A one-dimensional cluster A₂B₂ with contact forces

The real line holds two bosons A of mass 1 and two bosons B of mass 4. H = Σpᵢ²/2mᵢ + Σgᵢⱼδ(xᵢ − xⱼ) over six pairs (ħ = 1), where g(AA) = −3, g(AB) = −1 and g(BB) = −2. Is A₂B₂ stable, and where is the bottom E of its spectrum?

Decimal bounds, including those on the margin of stability, are rounded outwards (lower ones down, upper ones up). Percentages come from the printed bounds.

A pair of reduced mass μ has the cusp exp(−κ|x|), with κ = −μg: κ(AA) = 3 × 1/2 = 3/2, κ(AB) = 1 × 4/5 = 4/5 and κ(BB) = 2 × 2 = 4. So A₂ is bound at −½ × 3/2 × 3 = −9/4, AB is bound at −½ × 4/5 × 1 = −2/5 and B₂ is bound at −½ × 4 × 2 = −4.

Hall–Post: the internal kinetic energy is the sum of the pairs' relative ones with weights (mᵢ + mⱼ)/10, and each weight divides that pair's energy. That gives E ≥ −(9/4)/(1/5) − 4 × (2/5)/(1/2) − 4/(4/5) = −389/20 = −19.4500.

Barta: E is at least the least Hψ/ψ of any positive ψ. The product ψ of the six cusps cancels every δ, and decays in each gap at the rate a = Σκ of the pairs spanning it. With vᵢ = −∂ᵢ ln ψ/mᵢ, the four orderings up to reflection have
ordering | a | v | Hψ/ψ = −Σ½mv² | probability, rounded to sum to 1
AABB | 31/10, 16/5, 28/5 | −31/10, −1/10, −3/5, 7/5 | −961/200 − 1/200 − 18/25 − 98/25 = −189/20 | 0.5044
ABAB | 31/10, 71/10, 28/5 | −31/10, −1, 3/2, 7/5 | −961/200 − 2 − 9/8 − 98/25 = −237/20 | 0.2274
ABBA | 31/10, 71/10, 31/10 | −31/10, −1, 1, 31/10 | −961/200 − 2 − 2 − 961/200 = −1361/100 | 0.2053
BAAB | 28/5, 71/10, 28/5 | −7/5, −3/2, 3/2, 7/5 | −98/25 − 9/8 − 9/8 − 98/25 = −1009/100 | 0.0629
The least value, in ABBA, proves E ≥ −1361/100 = −13.6100. The probabilities go as 1/Πa, halved for ABBA and BAAB with no separate mirror image, and averaging with their unrounded values gives E ≤ −10.8900.

The v need not be a gradient. Squaring ∂ᵢ + mᵢvᵢ proves E ≥ −max Σ½mv² whenever the separation speeds of two neighbours, before and after their exchange, add up to at least −2g: 6 for AA, 2 for AB and 4 for BB. The optimum rounds to this, with v reversed and negated in mirror images.
ordering | v | Σ½mv²
AABB | −3.46, −0.46, −0.51, 1.49 | 11.052
ABAB | −2.98, −0.96, 1.09, 1.44 | 11.02465
ABBA | −2.65, −1, 1, 2.65 | 11.0225
BAAB | −1.48, −1.5, 1.5, 1.48 | 11.0116
In AABB, for instance, AA has 2 × 3 = 6, AB has −0.05 + 2.05 = 2 with ABAB and BB has 2 × 2 = 4. Hence E ≥ −11.052.

For an upper bound, let the rate in a gap depend freely on the two groups that it separates: a = 3.1 for A–AB₂, 5.8 for B–A₂B, 3.6 for A₂–B₂ and 7 for AB–AB.
ordering | probability | v | Σ½mv² | contacts Σga
AABB | 0.4689 | −3.1, −0.5, −0.55, 1.45 | 9.740 | −9.3 − 3.6 − 11.6 = −24.5
ABAB | 0.2411 | −3.1, −0.975, 1.2, 1.45 | 11.63 | −3.1 − 7 − 5.8 = −15.9
ABBA | 0.2256 | −3.1, −0.975, 0.975, 3.1 | 13.41 | −3.1 − 14 − 3.1 = −20.2
BAAB | 0.0644 | −1.45, −1.2, 1.2, 1.45 | 9.850 | −5.8 − 21 − 5.8 = −32.6
The unrounded entries give E ≤ −10.9467, and sums of 3, 8 and 24 such functions, with identical particles told apart and then symmetrized, give −10.9652, −10.9886 and −10.9916 (1.3 s).

Against E ≤ −10.9916, relative gaps are 77% for Hall–Post, 24% for Barta and 0.39% for the unrounded v, whose bound is −11.0350 (10 ms). Uncertified, the optimum's multipliers (and the trial state) give probability 0.428 (0.449) to AABB, 0.265 (0.246) to ABBA and 0.245 (0.240) to ABAB, the trial state's three likeliest orderings, while ⟨δ⟩ is 1.94 (1.92) for AA, 1.91 (1.90) for AB and 4.32 (4.32) for BB.

The same bound on the fragments gives thresholds of −25/4 for A₂ + B₂, at least −5.4866 for A + AB₂, at least −3.8347 for B + A₂B and −4/5 for AB + AB. So A₂B₂ is stable, by at least 4.7416 and at most 4.7850, against A₂ + B₂.